Glauber dynamics of a lattice gas on the kagome lattice

Every site of the kagome lattice (each site has 4 neighbours) has a particle (●) or none (○). A configuration's weight has a factor 1/3 per bond with both ends occupied and 3 per particle. At rate 1 each site is redrawn given the rest. Bound the generator's least nonzero decay rate Δ, for all large periodic systems whose sides are multiples of 6 cells.

All bounds and ranges are rounded outwards (lower limits down, upper ones up). The percentage width comes from the printed bounds.

Dobrushin's bound. A one-site difference between two coupled copies heals at rate 1. It spreads to a neighbour no faster than its influence, the total variation by which it changes that neighbour's law. So Δ ≥ 1 − Σ influence. Throughout, outside neighbours are treated as independent, even if shared or adjacent, which only adds cases. A site's law, as one neighbour (the partner) changes, with one row for each value of its odds:
other neighbours | odds ●:○ without the partner | P(●) if the partner is ●, ○ | influence
●●● | 1:9 | 1/28, 1/10 | 9/140
●●○ | 1:3 | 1/10, 1/4 | 3/20
●○○ | 1:1 | 1/4, 1/2 | 1/4
○○○ | 3:1 | 1/2, 3/4 | 1/4
Here 1 − (4·1/4) is 0, so it fails.

Pairs. Minus the generator is a sum H of projectors hₓ = 1 − (conditional average over site x), which commute unless adjacent, so H² ≥ H + Σ{h,h′} over bonds. Also {h,h′} ≥ −c(h + h′), with c the two sites' maximal correlation given the rest. The largest distinct values:
their odds without each other | joint weights | c²
1:1, 1:1 | [[1,3], [3,3]] | 6²/(4·6·4·6) = 1/16
So the largest c equals the largest influence, and this gains nothing on Dobrushin.

The coefficient of h may depend on the other sites, which h leaves alone. An exact check shows {h,h′} + ah + a′h′ ≥ 0 with these a, listed by the site's odds without its partner, for partner ●, ○:
1:9 → 0.227, 0.058; 3:1 → 0.262, 0.227; 1:3 → 0.283, 0.133; 1:1 → 0.321, 0.215
Over its bonds, a site's a add up to 4·0.227 = 0.908 amid ●●●●; 0.058 + 3·0.283 = 0.907 amid ●●●○; 2·0.133 + 2·0.321 = 0.908 amid ●●○○; 0.262 + 3·0.215 = 0.907 amid ●○○○; 4·0.227 = 0.908 amid ○○○○. The largest possible sum is 0.908, so Δ ≥ 0.092.

Clusters. A semidefinite program shares the products in H² among the bonds and the connected sets of k sites, so that each set's Σb{h,h′} + Σah is ≥ 0 for every boundary. Then Δ ≥ 1 − Σa, summed over the sets that contain a site.
k | shapes | boundary cases | Δ ≥ (each a constant) | Δ ≥ (each a depends on the neighbours) | unknowns in the latter | seconds
2 | 1 | 10 | none | 0.0941 | 8 | 0.01
3 | 2 | 50 | 0.499 | 0.508 | 37 | 0.09
4 | 2 | 136 | 0.500 | 0.512 | 68 | 1
5 | 4 | 517 | 0.506 | 0.526 | 154 | 34
Without the positive products of non-neighbours, k = 5 gives 0.522.

Upper bound. Δ ≤ ⟨H²⟩/⟨H⟩ for any test function. Take Σεₓuₓ, with u = 1, 0 on ●, ○ and ε having phases in multiples of π/3 whose differences have mean cosine −1/2 (averaging over the pattern's symmetric images gives every such bond that mean). With dₓ = hₓuₓ, the ratio is 1 + 2Σ_bonds Re(ε*ε′)⟨dd′⟩/Σ_sites |ε|²⟨d²⟩. Each average lies between its extremes over all boundary conditions of a surrounding patch:
patch | ⟨d²⟩ | ⟨dd′⟩ | Δ ≤
7 sites (0.01 s) | 0.163 to 0.216 | 0.0311 to 0.0528 | 0.713
10 sites (0.01 s) | 0.168 to 0.212 | 0.0333 to 0.0506 | 0.686
14 sites (0.02 s) | 0.177 to 0.205 | 0.0352 to 0.0473 | 0.657
20 sites (0.8 s) | 0.187 to 0.202 | 0.0379 to 0.0451 | 0.625
Per cell, the last is 1 + (−6·0.0379)/(3·0.202). So 0.526 ≤ Δ ≤ 0.625, a width of 16% of the upper bound.